Ising model on the bcc lattice, with J₁, J₂, J₃ and J₄

The infinite bcc lattice consists of the integer points (x, y, z) with all three coordinates even or all odd, with metric R² = x² + y² + z². Each site has a spin σ = ±1, and H = Σ J σᵢσⱼ, counting each pair once, with couplings labelled by symmetry class.

class | R² | example | pairs per site
1 | 3 | (0,0,0) to (1,1,1) | 4
2 | 4 | (0,0,0) to (2,0,0) | 3
3 | 8 | (0,0,0) to (2,2,0) | 6
4 | 11 | (0,0,0) to (3,1,1) | 12

Bound the ground-state energy per site, E₀, for (J₁, J₂, J₃, J₄) = (−3, −1, 1, 1), (−4, 3, 1, −1), (2, −1, 1, 1), (5, 3, 3, 1), (5, 1, 2, −1) and (−4, 4, 2, 1).

With spatial averages C = ⟨σᵢσⱼ⟩, the energy per site is E = 4J₁C₁ + 3J₂C₂ + 6J₃C₃ + 12J₄C₄. An inequality that holds in every state of a small cluster can be averaged over all the cluster's symmetry images. That makes it a linear constraint on these moments in any configuration, periodic or not. Below, a, b, c, … are the values on a cluster's sites, in order, and brackets give the classes of their pairs. Each step adds a constraint that the last optimum violates, and minimizes E again. The steps were picked from a wider search, with the final certificate known.

For (−3, −1, 1, 1), E = −12C₁ − 3C₂ + 6C₃ + 12C₄. Term by term, E ≥ −33 at the moments (C₁, C₂, C₃, C₄) = (1, 1, −1, −1).
On the triangle a (0,0,0), b (2,2,0), c (1,1,1) [ac, bc in class 1; ab in 3], ⟨(a+b−c)²⟩ = 3 − 4C₁ + 2C₃ ≥ 1, as the sum is odd, so L₁ = 1 − 2C₁ + C₃ ≥ 0. It was −2 at the last optimum; now linear programming gives E ≥ −21 at (1, 1, 1, −1).
On the triangle a (−2,0,0), b (0,0,0), c (1,1,1) [bc in 1; ab in 2; ac in 4], (a−b+c)² ≥ 1 gives L₂ = 1 − C₁ − C₂ + C₄ ≥ 0. It was −2; now E ≥ −18 at (0, 0, −1, −1).
On (0,0,0), (3,1,1), (1,3,1) [bc in 3; ab, ac in 4], (a+b+c)² ≥ 1 gives L₃ = 1 + C₃ + 2C₄ ≥ 0. It was −2; now E ≥ −15 at (1, −1, 1, −1).
On (0,0,0), (0,2,0), (3,1,1) [ab in 2; ac, bc in 4], (a+b+c)² ≥ 1 gives L₄ = 1 + C₂ + 2C₄ ≥ 0. It was −2; now E ≥ −12 at (1/2, 0, 0, −1/2).
On a (0,0,0), b (1,1,1), c (3,1,1), d (1,3,1), e (0,0,2) [ab, be in 1; ae, bc, bd in 2; cd in 3; ac, ad, ce, de in 4], ⟨(a−b+c+d+e)²⟩ = 5 − 4C₁ − 2C₂ + 2C₃ + 8C₄ ≥ 1, so L₅ = 2 − 2C₁ − C₂ + C₃ + 4C₄ ≥ 0. It was −1; now E ≥ −9 at (1, −1/3, 1, −1/3).
The certificate is E + 9 = 3L₁ + 3L₅, in which no term is negative. From above, a search of periodic cells suggests σ = −1 only where x − z ≡ 0, 2 mod 8 (4-site cell). Per cell 4 of 16, 4 of 12, 12 of 24 and 28 of 48 pairs are antiparallel, and the moments are (1/2, 1/3, 0, −1/6), so E₀ = −9.
Relative to the ordering energy (a uniformly random configuration’s energy minus this one’s), 9, the gap went 267%, 133%, 100%, 67%, 33%, 0, and dropping one constraint reopens it to 67% (L₁) or 33% (L₅). The simpler choice of σ = −1 only where x − z ≡ 0 mod 4 (2-site cell) has moments (0, −1/3, −1/3, 0), so the certificate's nonzero terms are L₁ = 2/3 and L₅ = 2, and it lies 3·(2/3) + 3·2 = 8 above the lower bound.

For (−4, 3, 1, −1), E = −16C₁ + 9C₂ + 6C₃ − 12C₄. With L₁ to L₅, E ≥ −31 at (1, −1, 1, 1).
On (0,0,0), (2,0,0), (1,1,1) [ac, bc in 1; ab in 2], (a+b−c)² ≥ 1 gives L₆ = 1 − 2C₁ + C₂ ≥ 0. It was −2; now E ≥ −27 at (0, −1, −1, 1).
On (2,0,0), (0,2,0), (0,0,2) [all pairs in class 3], (a+b+c)² ≥ 1 gives L₇ = 1 + 3C₃ ≥ 0. It was −2; now E ≥ −23 at (0, −1, −1/3, 1).
On the sites of L₄, (a+b−c)² ≥ 1 gives L₈ = 1 + C₂ − 2C₄ ≥ 0. It was −2; now E ≥ −43/3 at (1/3, −1/3, −1/3, 1/3).
On a (2,0,0), b (0,2,0), c (−1,−1,1), d (1,1,1), e (0,0,2) [ad, bd, ce, de in 1; ab, ae, be, cd in 3; ac, bc in 4], ⟨(a+b−c−d+e)²⟩ = 5 − 8C₁ + 8C₃ − 4C₄ ≥ 1, so L₉ = 1 − 2C₁ + 2C₃ − C₄ ≥ 0. It was −2/3; now E ≥ −13 at (1, 1, 1, 1).
The certificate is E + 13 = 5L₆ + 4L₈ + 3L₉ + (1 − C₄). Take σ = +1 everywhere. Per cell 0 of 4, 0 of 3, 0 of 6 and 0 of 12 pairs are antiparallel, which matches the optimum, so E₀ = −13.
Relative to the ordering energy, 13, the gap went 138%, 108%, 77%, 10%, 0, and dropping one constraint reopens it to 46% (L₆), 62% (L₈) or 10% (L₉). For general couplings the multipliers are −2J₁ − 3J₃ on L₆, 2J₁ + 3J₂ + 3J₃ on L₈, 3J₃ on L₉ and −4J₁ − 6J₂ − 9J₃ − 12J₄ on (1 − C₄). Varying J₂ alone, the proof holds for 5/3 ≤ J₂ ≤ 19/6.

For (2, −1, 1, 1), E = 8C₁ − 3C₂ + 6C₃ + 12C₄. With L₁ to L₉, E ≥ −17 at (−1, 1, −1/3, −1/3).
The certificate is E + 17 = 6L₃ + 8(1 + C₁) + 3(1 − C₂). Take σ = −1 only where x ≡ 0 mod 2 (2-site cell, B2 order). Per cell 8 of 8, 0 of 6, 0 of 12 and 24 of 24 pairs are antiparallel, and the moments are (−1, 1, 1, −1), so E₀ = −17.
Relative to the ordering energy, 17, dropping one constraint reopens the gap to 24% (L₃). The simpler choice of σ = +1 everywhere has moments (1, 1, 1, 1), so the certificate's nonzero terms are L₃ = 4 and 1 + C₁ = 2, and it lies 6·4 + 8·2 = 40 above the lower bound.

For (5, 3, 3, 1), E = 20C₁ + 9C₂ + 18C₃ + 12C₄. With L₁ to L₉, E ≥ −35 at (−1, −1, −1/3, 0).
On a (0,0,0), b (2,0,0), c (0,2,0), d (2,2,0), e (1,1,3) [ab, ac, bd, cd in 2; ad, bc in 3; ae, be, ce, de in 4], ⟨(a+b+c+d+e)²⟩ = 5 + 8C₂ + 4C₃ + 8C₄ ≥ 1, so L₁₀ = 1 + 2C₂ + C₃ + 2C₄ ≥ 0. It was −4/3; now E ≥ −30 at (−1, 0, −1/3, −1/3).
On a (0,0,0), b (2,0,0), c (0,2,0), d (1,−1,1), e (−1,1,1), f (1,1,1), g (0,0,2) [ad, ae, af, bd, bf, ce, cf, dg, eg, fg in 1; ab, ac, ag, df, ef in 2; bc, bg, cg, de in 3; be, cd in 4], ⟨(a+b+c+d+e+f+g)²⟩ = 7 + 20C₁ + 10C₂ + 8C₃ + 4C₄ ≥ 1, so L₁₁ = 3 + 10C₁ + 5C₂ + 4C₃ + 2C₄ ≥ 0. It was −9; now E ≥ −13 at (−3/5, 1, −1/3, −1/3).
On a (1,1,−1), b (0,0,0), c (2,2,0), d (1,−1,1), e (−1,1,1), f (2,0,2), g (0,2,2) [ab, ac, bd, be, df, eg in 1; ad, ae, bc, bf, bg, cf, cg, de, fg in 3; af, ag, cd, ce, dg, ef in 4], ⟨(a+b+c+d+e+f+g)²⟩ = 7 + 12C₁ + 18C₃ + 12C₄ ≥ 1, so L₁₂ = 1 + 2C₁ + 3C₃ + 2C₄ ≥ 0. It was −28/15; now E ≥ −9 at (0, −1/3, −1/3, 0).
The certificate is E + 9 = (5/13)L₇ + (16/13)L₁₀ + (17/13)L₁₁ + (45/13)L₁₂. Take σ = −1 only where x − z ≡ 0 mod 4 (2-site cell). Per cell 4 of 8, 4 of 6, 8 of 12 and 12 of 24 pairs are antiparallel, which matches the optimum, so E₀ = −9.
Relative to the ordering energy, 9, the gap went 289%, 233%, 44%, 0, and dropping one constraint reopens it to 1.1% (L₇), 13% (L₁₀), 131% (L₁₁) or 44% (L₁₂). As C₄ = −(9/26)L₇ + (5/26)L₁₀ − (1/13)L₁₁ + (5/13)L₁₂, any configuration within ε of E₀ has −(9/10)ε ≤ C₄ ≤ (5/32)ε.

For (5, 1, 2, −1), E = 20C₁ + 3C₂ + 12C₃ − 12C₄. With L₁ to L₁₂, E ≥ −91/3 at (−13/15, 1, −1/3, 1).
On a (1,1,−1), b (−2,0,0), c (0,0,0), d (0,2,0), e (1,1,1) [ac, ad, ce, de in 1; ae, bc, cd in 2; bd in 3; ab, be in 4], ⟨(a−b+c+d+e)²⟩ = 5 + 8C₁ + 2C₂ − 2C₃ − 4C₄ ≥ 1, so L₁₃ = 2 + 4C₁ + C₂ − C₃ − 2C₄ ≥ 0. It was −32/15; now E ≥ −59/3 at (−1/3, 1, −1/3, 1).
On the sites of L₂, (b+c−a)² ≥ 1 gives L₁₄ = 1 + C₁ − C₂ − C₄ ≥ 0. It was −4/3; now E ≥ −17 at (−1/3, 1/9, −1/3, 5/9).
On the sites of L₅, ⟨(a+b−c−d+e)²⟩ = 5 + 4C₁ − 2C₂ + 2C₃ − 8C₄ ≥ 1, so L₁₅ = 2 + 2C₁ − C₂ + C₃ − 4C₄ ≥ 0. It was −4/3; now E ≥ −257/21 at (−1/7, −13/63, −1/3, 25/63).
On the centred octahedron a (0,0,−2), b (0,−2,0), c (−2,0,0), d (0,0,0), e (2,0,0), f (0,2,0), g (0,0,2) [ad, bd, cd, de, df, dg in 2; ab, ac, ae, af, bc, be, bg, cf, cg, ef, eg, fg in 3; ag, bf, ce in a further class 6, with R² = 16], ⟨(a+b+c−d+e+f+g)²⟩ = 7 − 12C₂ + 24C₃ + 6C₆ ≥ 1, so 1 − 2C₂ + 4C₃ + C₆ ≥ 0. On a (1,1,−1), b (0,0,0), c (2,0,0), d (0,2,0), e (2,2,0), f (1,1,1), g (1,1,3) [ab, ac, ad, ae, bf, cf, df, ef in 1; af, bc, bd, ce, de, fg in 2; be, cd in 3; bg, cg, dg, eg in 4; ag in 6], ⟨(a+b+c+d+e+f−g)²⟩ = 7 + 16C₁ + 8C₂ + 4C₃ − 8C₄ − 2C₆ ≥ 1, so 3 + 8C₁ + 4C₂ + 2C₃ − 4C₄ − C₆ ≥ 0. Adding these two cancels C₆ and leaves 4 + 8C₁ + 2C₂ + 6C₃ − 4C₄ ≥ 0, or L₁₆ = 2 + 4C₁ + C₂ + 3C₃ − 2C₄ ≥ 0. It was −4/7; now E ≥ −11 at (−1/2, 1/3, 0, 1/6).
The certificate is E + 11 = (1/2)L₁₃ + L₁₄ + (1/2)L₁₅ + 4L₁₆. Take σ = −1 only where 3x − z ≡ 0, 2 mod 8 (4-site cell). Per cell 12 of 16, 4 of 12, 12 of 24 and 20 of 48 pairs are antiparallel, which matches the optimum, so E₀ = −11.
Relative to the ordering energy, 11, the gap went 176%, 79%, 55%, 11%, 0, and dropping one constraint reopens it to 0.59% (L₁₄), 4.5% (L₁₅) or 11% (L₁₆). Dropping just L₁₃ costs nothing. For general couplings the multipliers are (J₁ + J₂ − 3J₃ − J₄)/2 on L₁₃, 2J₁ − 3J₂ + 6J₄ on L₁₄, (J₂ − 2J₁ − 10J₄)/2 on L₁₅ and (J₁ + 3J₃ + 3J₄)/2 on L₁₆. Varying J₄ alone, the proof holds for −7/6 ≤ J₄ ≤ −9/10.

For (−4, 4, 2, 1), E = −16C₁ + 12C₂ + 12C₃ + 12C₄. With L₁ to L₁₆, E ≥ −96/7 at (3/7, −1/7, −1/7, −2/7).
On a (0,0,0), b (2,0,0), c (0,2,0), d (−1,−1,1), e (1,−1,1), f (−1,1,1), g (3,1,1), k (1,3,1), l (0,0,2), m (2,0,2), o (0,2,2), add these lines, whose means follow the arrows:
  −(ad + dl) → −2C₁
  al + bm + co + de + df → 5C₂
  eg + fk + gk → 3C₃
  ag + ak + bd + bf + bk + cd + ce + cg + dm + do + eo + fm + gl + go + kl + km → 16C₄
Over 2¹¹ states the least sum is −6, so L₁₇ = 6 − 2C₁ + 5C₂ + 3C₃ + 16C₄ ≥ 0. It was −4/7; now E ≥ −232/17 at (7/17, −3/17, −3/17, −4/17).
On the centred octahedron a (0,0,−2), b (0,−2,0), c (−2,0,0), d (0,0,0), e (2,0,0), f (0,2,0), g (0,0,2) [ad, bd, cd, de, df, dg in 2; ab, ac, ae, af, bc, be, bg, cf, cg, ef, eg, fg in 3; ag, bf, ce in 6], ⟨(a+b+c+d+e+f+g)²⟩ = 7 + 12C₂ + 24C₃ + 6C₆ ≥ 1, so 1 + 2C₂ + 4C₃ + C₆ ≥ 0. On a (1,1,−1), b (0,0,0), c (2,0,0), d (0,2,0), e (2,2,0), f (1,1,1), g (1,1,3) [ab, ac, ad, ae, bf, cf, df, ef in 1; af, bc, bd, ce, de, fg in 2; be, cd in 3; bg, cg, dg, eg in 4; ag in 6], ⟨(b+c+d+e+g−a−f)²⟩ = 7 − 16C₁ + 8C₂ + 4C₃ + 8C₄ − 2C₆ ≥ 1, so 3 − 8C₁ + 4C₂ + 2C₃ + 4C₄ − C₆ ≥ 0. Adding these two cancels C₆ and leaves 4 − 8C₁ + 6C₂ + 6C₃ + 4C₄ ≥ 0, or L₁₈ = 2 − 4C₁ + 3C₂ + 3C₃ + 2C₄ ≥ 0. It was −20/17; now E ≥ −75/8 at (15/32, −1/16, 1/4, −11/32).
On a cluster of 18 sites, optimized weights (not listed), checked on all 2¹⁸ states, give L₁₉ = 30 − 38C₁ + 23C₂ + 21C₃ + 56C₄ ≥ 0. It was −13/4; now E ≥ −214/23 at (11/46, 1/23, −4/23, −15/46).
On a (1,1,−1), b (0,0,0), c (2,0,0), d (0,2,0), e (2,2,0), f (1,−1,1), g (−1,1,1), k (1,1,1), l (3,1,1), m (1,3,1), o (0,0,2), p (2,0,2), r (0,2,2), s (2,2,2), add:
  fo + fp + go + gr + lp + ls + mr + ms − (bf + bg + cf + cl + dg + dm + el + em) − 2(bk + ck + dk + ek) − 4(ko + kp + kr + ks) → −24C₁
  3(op + or + ps + rs) + 2(bo + cp + dr + es) + bc + bd + ce + de − 2(fk + gk + kl + km) − 4ak → 12C₂
  4(af + ag + al + am) + 2(fg + fl + gm + lm + os + pr) + bp + br + co + cs + do + ds + ep + er → 36C₃
  4(ao + ap + ar + as) + 3(fr + fs + gp + gs + lo + lr + mo + mp) + bl + bm + cg + cm + df + dl + ef + eg → 48C₄
Over 2¹⁴ states the least sum is −24, so L₂₀ = 2 − 2C₁ + C₂ + 3C₃ + 4C₄ ≥ 0. It was −6/23; now E ≥ −176/19 at (5/19, −1/19, −1/19, −6/19).
The certificate is E + 176/19 = (2/19)L₁₇ + (64/19)L₁₈ + (1/19)L₁₉ + (3/19)L₂₀. Take σ = −1 only where 2x + y − 3z ≡ 0, 2, 4, 6 mod 16 (8-site cell). Per cell 12 of 32, 12 of 24, 28 of 48 and 60 of 96 pairs are antiparallel, and the moments are (1/4, 0, −1/6, −1/4), so −176/19 ≤ E₀ ≤ −9. The gap, (2/19)·1 + (1/19)·3 = 5/19, comes from L₁₇ = 1 and L₁₉ = 3. The search did not close it.
Relative to the ordering energy, 9, the gap went 52%, 52%, 4.2%, 3.4%, 2.9%, and dropping one constraint widens it to 3.5% (L₁₇), 42% (L₁₈), 4.2% (L₁₉) or 3.4% (L₂₀). The simpler choice of σ = −1 only where x − z ≡ 0 mod 4 (2-site cell) has moments (0, −1/3, −1/3, 0), so the certificate's nonzero terms are L₁₇ = 10/3, L₁₉ = 46/3 and L₂₀ = 2/3, and it lies (2/19)·(10/3) + (1/19)·(46/3) + (3/19)·(2/3) = 24/19 above the lower bound.

The searches whose results were kept took 3 s.